Choosing moments to bound the energy of acenaphthylene in the Hubbard model

The molecule is C₁₂H₈, with the SMILES C1=Cc2cccc3cccc1c23. Its 12 carbons, numbered in that order, have one π orbital each, and the 14 bonds are 1–2–…–12, 1–11, 3–12 and 7–12. The Hamiltonian is H = −t Σ hᵢⱼ + U Σ nᵢ↑nᵢ↓, where hᵢⱼ = Σσ (c†ᵢσ cⱼσ + h.c.) hops along a bond. Here t = 1 and U = 1.5, so energies are in units of t.

E₀ is the lowest energy of this finite lattice model with 12 π electrons. Which of 10 families of constraints raise a lower bound on it most cheaply?

Bounds are rounded outwards (lower ones down, upper ones up), and in the table of candidates, shares between 1.5% and 2% are rounded down. Unless stated otherwise, gaps and percentages come from the printed numbers.

The Hückel levels are −2.471, −1.688, −1.683, −1, −0.831, −0.638, 0.285, 1, 1.310, 1.432, 1.919 and 2.364, so 12 free electrons close a shell below a gap of 0.923, at a total of −16.62. With the interaction, the best determinant found gives E₀ ≤ −12.105, and a Lanczos vector of spin 0 over 853,776 determinants gives E₀ ≤ −12.539. Their difference, 0.434, serves as the correlation energy.

A ground state makes the matrix ⟨A†B⟩ positive semidefinite for A, B in any list of operators, and has ⟨A†(Σnᵢ − 12)⟩ = 0, so the least ⟨H⟩ under these conditions is a lower bound. The first list has 1, cᵢσ, nᵢ, nᵢ↑nᵢ↓, cᵢ↑cᵢ↓, the spins Sᵢ and their adjoints. Averaging over spin rotations and the symmetry (1↔2, 3↔11, 4↔10, 5↔9, 6↔8) leaves 261 unknown moments, and the bound is −16.553. No state has the optimal moments found. They make atom 5 empty, single and double with probabilities p₀ = 0.000, p₁ = 1.000 and p₂ = 0.000, for which Cauchy–Schwarz limits √(⟨h₄₅⟩² + ⟨h₅₆⟩²) to √(8p₁)(√p₀ + √p₂) = 0.00, yet they have √(1.227² + 1.437²) = 1.89.

At atom 3 the equations of motion are
  [c₃↑, H] = −c₂↑ − c₄↑ − c₁₂↑ + 1.5n₃↓c₃↑,
  [n₃↓c₃↑, H] = 1.5n₃↓c₃↑ − (n₃↓c₂↑ − S⁻₃c₂↓ + c†₂↓c₃↑c₃↓) − (n₃↓c₄↑ − S⁻₃c₄↓ + c†₄↓c₃↑c₃↓) − (n₃↓c₁₂↑ − S⁻₃c₁₂↓ + c†₁₂↓c₃↑c₃↓).
They suggest some of these 10 candidates, each taken together with adjoints, spin-rotated images and i ↔ j:
- Hubbard operators: nᵢ↓cᵢ↑ on the 12 atoms
- spin-flip hops: c†ᵢ↑cⱼ↓ on the 14 bonds
- singlet pairs: cᵢ↑cⱼ↓ − cᵢ↓cⱼ↑ on the 14 bonds
- spin-dressed electrons: Sᶻᵢcⱼ↑ + S⁻ᵢcⱼ↓ on the 14 bonds
- charge-dressed electrons: nᵢcⱼ↑ on the 14 bonds
- exchange operators: Sᵢ·Sⱼ on the 14 bonds
- spin-dressed Hubbard operators: Sᶻᵢ(nⱼ↓ − ½)cⱼ↑ + S⁻ᵢ(nⱼ↑ − ½)cⱼ↓ on the 14 bonds
- distant spin dressings: Sᶻᵢcₖ↑ + S⁻ᵢcₖ↓ on the 20 pairs i, k two bonds apart
- distant charge dressings: nᵢcₖ↑ on the 20 pairs i, k two bonds apart
- two-site density matrices: ρ ⪰ 0 on the 14 bonds

Each round tries every candidate left. The table gives the share of the remaining gap that it closes, and in brackets the moments that it adds. Of those that close at least 2% and a third of the round's largest share, the best per added moment is kept. A row ends when its family is kept, and too large means over 3500 moments. Nothing tried in round 5 reaches 2%, so we stop there. Figures for sets whose bounds aren't printed use unrounded values.

candidate | round 1 | round 2 | round 3 | round 4 | round 5
Hubbard operators | 92% (103)
spin-flip hops | 1.9% (183) | 0% (168) | 1% (148) | 1% (121) | 1% (121)
singlet pairs | 40% (135) | 0% (120) | 0% (120) | 0% (120) | 0% (120)
spin-dressed electrons | 0% (342) | 54% (459)
charge-dressed electrons | 53% (342) | 20% (459) | 7% (752) | 10% (1133) | too large
exchange operators | 0% (191) | 0% (191) | 0% (191) | 0% (168) | 0.1% (137)
spin-dressed Hubbard operators | 0% (382) | 18% (459) | 18% (703) | 37% (1139)
distant spin dressings | 0% (596) | 30% (741) | 41% (1177)
distant charge dressings | 3% (582) | 11% (727) | 12% (1200) | too large | too large
two-site density matrices | 29% (23) | 0% (0) | 0.1% (0) | 0.1% (0) | 1% (0)

round | added | moments | largest block | seconds for the kept set | E₀ ≥ | gap/correlation energy
1 | Hubbard operators | 364 | 14 | 0.1 | −12.879 | 78%
2 | spin-dressed electrons | 823 | 29 | 0.7 | −12.697 | 36%
3 | distant spin dressings | 2000 | 49 | 5.8 | −12.632 | 21%
4 | spin-dressed Hubbard operators | 3139 | 64 | 15 | −12.598 | 14%

The spin-dressed electrons work together with the Hubbard operators: they raise the bound by under 0.001 in round 1, but by 0.182 in round 2. Once the Hubbard operators are in, the gain from charge-dressed electrons falls from 2.141 to 0.069. Leaving one family out of the final set multiplies its gap by 61 (Hubbard operators), 1.85 (spin-dressed electrons), 2.2 (distant spin dressings) and 1.58 (spin-dressed Hubbard operators).

Here are some uncertified moments of the optima found, beside the symmetry-averaged trial state's. Spin correlations are left out where the energy needn't fix them yet.

moment | round 1 | round 2 | round 4 | trial state
⟨n₁⟩ | 1.023 | 1.041 | 1.043 | 1.046
⟨n₃⟩ | 1.019 | 1.021 | 1.021 | 1.023
⟨n₄⟩ | 0.965 | 0.953 | 0.949 | 0.946
⟨n₅⟩ | 0.997 | 0.994 | 0.995 | 0.995
⟨n₆⟩ | 0.980 | 0.966 | 0.963 | 0.960
⟨n₇⟩ | 0.992 | 0.991 | 0.992 | 0.993
⟨n₁₂⟩ | 1.041 | 1.059 | 1.063 | 1.068
⟨n₁↑n₁↓⟩ | 0.168 | 0.198 | 0.207 | 0.215
⟨n₃↑n₃↓⟩ | 0.188 | 0.207 | 0.215 | 0.221
⟨n₄↑n₄↓⟩ | 0.147 | 0.159 | 0.169 | 0.173
⟨n₅↑n₅↓⟩ | 0.174 | 0.186 | 0.192 | 0.197
⟨n₆↑n₆↓⟩ | 0.149 | 0.163 | 0.172 | 0.178
⟨n₇↑n₇↓⟩ | 0.184 | 0.197 | 0.205 | 0.208
⟨n₁₂↑n₁₂↓⟩ | 0.195 | 0.225 | 0.238 | 0.247
⟨h₁₂⟩ | 1.429 | 1.496 | 1.530 | 1.560
⟨h₁,₁₁⟩ | 0.938 | 0.898 | 0.871 | 0.852
⟨h₃₄⟩ | 1.181 | 1.225 | 1.250 | 1.263
⟨h₃,₁₂⟩ | 0.978 | 0.992 | 0.999 | 1.003
⟨h₄₅⟩ | 1.238 | 1.223 | 1.214 | 1.210
⟨h₅₆⟩ | 1.325 | 1.355 | 1.366 | 1.381
⟨h₆₇⟩ | 1.065 | 1.065 | 1.067 | 1.064
⟨S₁·S₂⟩ | – | −0.336 | −0.337 | −0.332
⟨S₁·S₁₁⟩ | – | −0.127 | −0.103 | −0.088
⟨S₃·S₄⟩ | – | −0.218 | −0.212 | −0.205
⟨S₃·S₁₂⟩ | – | −0.138 | −0.129 | −0.123
⟨S₄·S₅⟩ | – | −0.215 | −0.202 | −0.189
⟨S₅·S₆⟩ | – | −0.264 | −0.261 | −0.251

With the multipliers checked in interval arithmetic, the families kept give −12.598 ≤ E₀ ≤ −12.539. For other values of U, here is the bracket with the first list and Hubbard operators, and the share of it that one more family closes.

U | 1 | 2 | 4 | 8 | 16
E₀ ≤ | −13.800 | −11.379 | −7.776 | −4.358 | −2.258
E₀ ≥ | −13.963 | −11.926 | −9.059 | −5.886 | −3.316
spin-flip hops | 0% | 0% | 0% | 0% | 0%
singlet pairs | 0% | 0% | 0% | 0% | 0%
spin-dressed electrons | 52% | 54% | 52% | 54% | 59%
charge-dressed electrons | 21% | 20% | 19% | 18% | 16%
exchange operators | 0% | 0% | 0% | 0% | 0%
spin-dressed Hubbard operators | 17% | 20% | 27% | 45% | 60%
distant spin dressings | 32% | 29% | 22% | 17% | 10%
distant charge dressings | 13% | 9% | 4% | 1% | 0.2%
two-site density matrices | 0% | 0% | 0% | 0% | 0%